Enclosing the natural occupation numbers of s-indacene

s-Indacene, C₁₂H₈, has the SMILES C1=CC2=CC3=CC=CC3=CC2=C1, whose order numbers its heavy atoms. It is held planar, with these (y, z) in Å and their images under (y, z) → (−y, −z): C1 (0, 3.38), C2 (1.14, 2.57), C3 (0.73, 1.20), C4 (1.44, 0), C5 (0.72, −1.20), C6 (1.14, −2.56). Hydrogens lie on the outer bisectors, with C–H = 1.09 Å. Ĥ is the Coulomb Hamiltonian of 8 of its 12 valence π electrons (72 electrons in all are frozen) in 8 orbitals: π₃² π₄² π₅² π₆² of Hartree–Fock (RHF) in 6-31G, and the lowest 4 of the 6 virtual π combinations closest to the STO-3G space. Its rounded integrals define a finite-basis problem, not the continuum one. Energies are in mEh, with totals counted from E(RHF) = −458.821 Eh. The Fock levels are π₃ −380 (21% each on C10 and C4), π₄ −363 (22% each on C1 and C7), π₅ −258 (18% each on C1 and C7), π₆ −251 (17% each on C12 and C6), π₇ 46 (18% each on C12 and C6), π₈ 204 (26% each on C10 and C4), π₉ 322 (17% each on C11 and C5) and π₁₀ 359 (20% each on C1 and C7). Percentages are uncertified weights of orbitals on atoms and, below, of vectors in excitations i → a of the RHF determinant (only the largest are listed).

ψ is the lowest of 900 ¹Ag states (in C₂h), and n₁ ≥ … ≥ n₈ are the eigenvalues of its spin-summed one-electron density matrix. Given sharp floors L under its energy and β under the next level, bound them from the energies E and occupations of trial states φ: configuration interaction with at most a given number of unpaired electrons, the seniority. Bounds are rounded outwards. Widths are taken from the printed bounds; other table entries, intermediate steps and diagnostics use unrounded values.

As an exception, sums of occupations come from their rounded bounds. The margin (±) from Weyl's inequality is rounded up.

The second ¹Ag level (85% π₅ → π₇), rounded down, is β = 29. A verified Cholesky factorization of Ĥ − β plus a rank-one term proves that only ψ lies below it (this step needs the whole matrix, and is not timed below). A converged Temple bound gives L ≈ −60.7521. By Eckart, the angle between φ and ψ has sin²θ ≤ (E − L)/(β − L). Half of any orbital's occupation is a probability, sin²α, and no measurement separates two states by more than their angle, so α moves by at most θ. By min–max this holds for each n_k.

Seniority 4 lies 0.50651 above L, so θ ≤ arcsin √(0.50651/89.752) ≈ 0.07520. Its n₅ = 0.1446 has α = 0.2722, so ψ's lies between 2 sin²(0.2722 − θ) and 2 sin²(0.2722 + θ), in [0.076, 0.232]. Its n₄ = 1.8704 has α = 1.3134, so ψ's lies between 2 sin²(1.3134 − θ) and 2 sin²(1.3134 + θ), in [1.786, 1.935]. Weyl's inequality with the trace distance gives only n₅ = 0.1446 ± 0.151, which does not even prove it positive. The last column divides by the uncertified true n₅ = 0.146.
φ | dimension | ms to find φ | E − L | θ ≤ | true θ (uncertified) | n₄ of φ | of ψ | n₅ of φ | of ψ | width/n₅
RHF | 1 | <0.1 | 60.8 | 0.967 | 0.35 | 2 | [0.646, 2] | 0 | [0, 1.354] | 9.3
seniority 0 | 70 | 0.4 | 30.7 | 0.625 | 0.23 | 1.9251 | [0.932, 2] | 0.0839 | [0, 1.091] | 7.5
seniority 2 | 310 | 4 | 28.7 | 0.602 | 0.21 | 1.9046 | [0.927, 2] | 0.1042 | [0, 1.093] | 7.5
seniority 4 | 766 | 39 | 0.507 | 0.0752 | 0.021 | 1.8704 | [1.786, 1.935] | 0.1446 | [0.076, 0.232] | 1.1
seniority 6 | 886 | 63 | 0.135 | 0.0389 | 0.0097 | 1.8694 | [1.828, 1.906] | 0.1458 | [0.108, 0.189] | 0.55

With seniority 6's θ ≤ 0.0389:
occupation | φ's natural orbital | in φ | α | in ψ
n₁ | 100% π₃ | 1.9724 | 1.4530 | [1.951, 1.988]
n₂ | 100% π₄ | 1.9684 | 1.4447 | [1.946, 1.985]
n₃ | 100% π₅ | 1.9597 | 1.4283 | [1.934, 1.979]
n₄ | 100% π₆ | 1.8694 | 1.3124 | [1.828, 1.906]
n₅ | 100% π₇ | 0.1458 | 0.2734 | [0.108, 0.189]
n₆ | 100% π₈ | 0.0423 | 0.1460 | [0.022, 0.068]
n₇ | 100% π₉ | 0.0239 | 0.1095 | [0.009, 0.044]
n₈ | 100% π₁₀ | 0.0181 | 0.0952 | [0.006, 0.036]

The weak occupations, from n₅ on, add up to [0.14, 0.34], while 8 less the others gives [0.14, 0.35]. Between 0.02 and 1.98, a common rule for choosing active orbitals, lie n₃ to n₆, and n₁, n₂, n₇ and n₈ remain undecided. Lowering L by 0.1 would widen n₅ to [0.097, 0.204], by 1 to [0.051, 0.283] and by 10 to [0, 0.634].